Spectral gap of a quantum graph with 13 vertices and 20 wires

The wires are AG, BJ, CE, CF, DL, DM, FG of length 1; AB, AC, BD, GJ, JK, KL of length 2; BI, EH, EL, FI, GH, HK, IJ of length 4. The Hamiltonian is −d²/dx², with ψ continuous and outgoing slopes that add up to zero at each vertex, so λ₁ = 0. Bound the gap λ₂. Then enclose the next levels.

Bounds are rounded outwards (lower ones down, upper ones up). Percentages and ratios come from the printed bounds.

Cutting DM disconnects the graph, so rearrangement compares it only with an interval of the same length 47 (Nicaise): λ₂ ≥ π²/2209 ≥ 0.00446.

From above, take ψ linear on each wire, with A = 1, B = 4, C = −1, D = 0, E = −4, F = 1, G = 0, H = −9, I = 10, J = 3, K = −3, L = −2, M = 0.

wire | ℓ | ∫ψ′² | ∫ψ | ∫ψ²
AB | 2 | 9/2 | 5 | 14
AC | 2 | 2 | 0 | 2/3
AG | 1 | 1 | 1/2 | 1/3
BD | 2 | 8 | 4 | 32/3
BI | 4 | 9 | 28 | 208
BJ | 1 | 1 | 7/2 | 37/3
CE | 1 | 9 | −5/2 | 7
CF | 1 | 4 | 0 | 1/3
DL | 1 | 4 | −1 | 4/3
DM | 1 | 0 | 0 | 0
EH | 4 | 25/4 | −26 | 532/3
EL | 4 | 1 | −12 | 112/3
FG | 1 | 1 | 1/2 | 1/3
FI | 4 | 81/4 | 22 | 148
GH | 4 | 81/4 | −18 | 108
GJ | 2 | 9/2 | 3 | 6
HK | 4 | 9 | −24 | 156
IJ | 4 | 49/4 | 26 | 556/3
JK | 2 | 18 | 0 | 6
KL | 2 | 1/2 | −5 | 38/3
all | 47 | 271/2 | 4 | 3275/3

With its mean removed, λ₂ ≤ (271/2)/(3275/3 − 4²/47) = 38211/307754 ≤ 0.1242.

On all such functions, ∫ψ′² − 0.123∫ψ² has the diagonal (1.795, 1.881, 2.336, 2.336, 1.131, 2.004, 2.422, 0.258, 0.258, 1.881, 0.922, 1.463, 0.959) and the off-diagonals −1.0205 for ℓ = 1, −0.541 for ℓ = 2 and −0.332 for ℓ = 4. Of its pivots 1.80, 1.72, 2.16, 2.16, 0.648, 1.16, 0.233, −2.02, 0.216, 0.628, 0.501, 0.115, 0.253, one is negative, so these functions' gap exceeds 0.123. The rest of a general ψ vanishes at the vertices, adds its energy without a cross term, and costs at least π²/16. By Cauchy–Schwarz, 1/λ₂ ≤ 1/0.123 + 16/π², so λ₂ ≥ 0.1025. Dividing the wires into equal elements, the same two arguments give:

length | nodes | lower | upper | width/upper | time
1 | 40 | 0.1072 | 0.1084 | 1.1% | 2 ms
1/2 | 87 | 0.10736 | 0.10766 | 0.28% | 6 ms
1/4 | 181 | 0.107401 | 0.107475 | 0.069% | 20 ms
1/8 | 369 | 0.107410 | 0.107430 | 0.019% | 0.1 s

On a wire of length ℓ, a solution of energy k² is fixed by its end values, which allows an exact count. The number of levels below k² is Σ⌊kℓ/π⌋ plus the number of negative Gaussian pivots of the vertex matrix with diagonal Σ cot kℓ and off-diagonals −1/sin kℓ.

Here every kℓ is below π, so only the pivots count.

k | pivots, A to M | count
0.32774 | 5.54, 5.32, 6.65, 6.67, 2.02, 3.66, 1.08, −3.88, 0.663, 1.96, 1.44, 0.022, 0.032 | 1
0.32775 | 5.54, 5.32, 6.65, 6.67, 2.02, 3.65, 1.08, −3.88, 0.663, 1.95, 1.44, 0.015, −0.351 | 2

The count alone gives 0.1074135 ≤ λ₂ ≤ 0.1074201, and its lower bound is 24 times the first one.

The same count encloses the next levels, here beside Friedlander's lower bound (nπ/94)² and the levels ((n − 1)π/47)² of an interval, which are no bound in general.

n | Friedlander | interval | lower | upper
3 | 0.0100 | 0.0179 | 0.1621 | 0.1622
4 | 0.0178 | 0.0402 | 0.2120 | 0.2122
5 | 0.0279 | 0.0715 | 0.2892 | 0.2893
6 | 0.0402 | 0.112 | 0.3895 | 0.3896
7 | 0.0547 | 0.161 | 0.4322 | 0.4323
8 | 0.0714 | 0.219 | 0.5014 | 0.5016
9 | 0.0904 | 0.286 | 0.5915 | 0.5916
10 | 0.111 | 0.362 | 0.7820 | 0.7821
11 | 0.135 | 0.447 | 0.8835 | 0.8836
12 | 0.160 | 0.541 | 1.031 | 1.033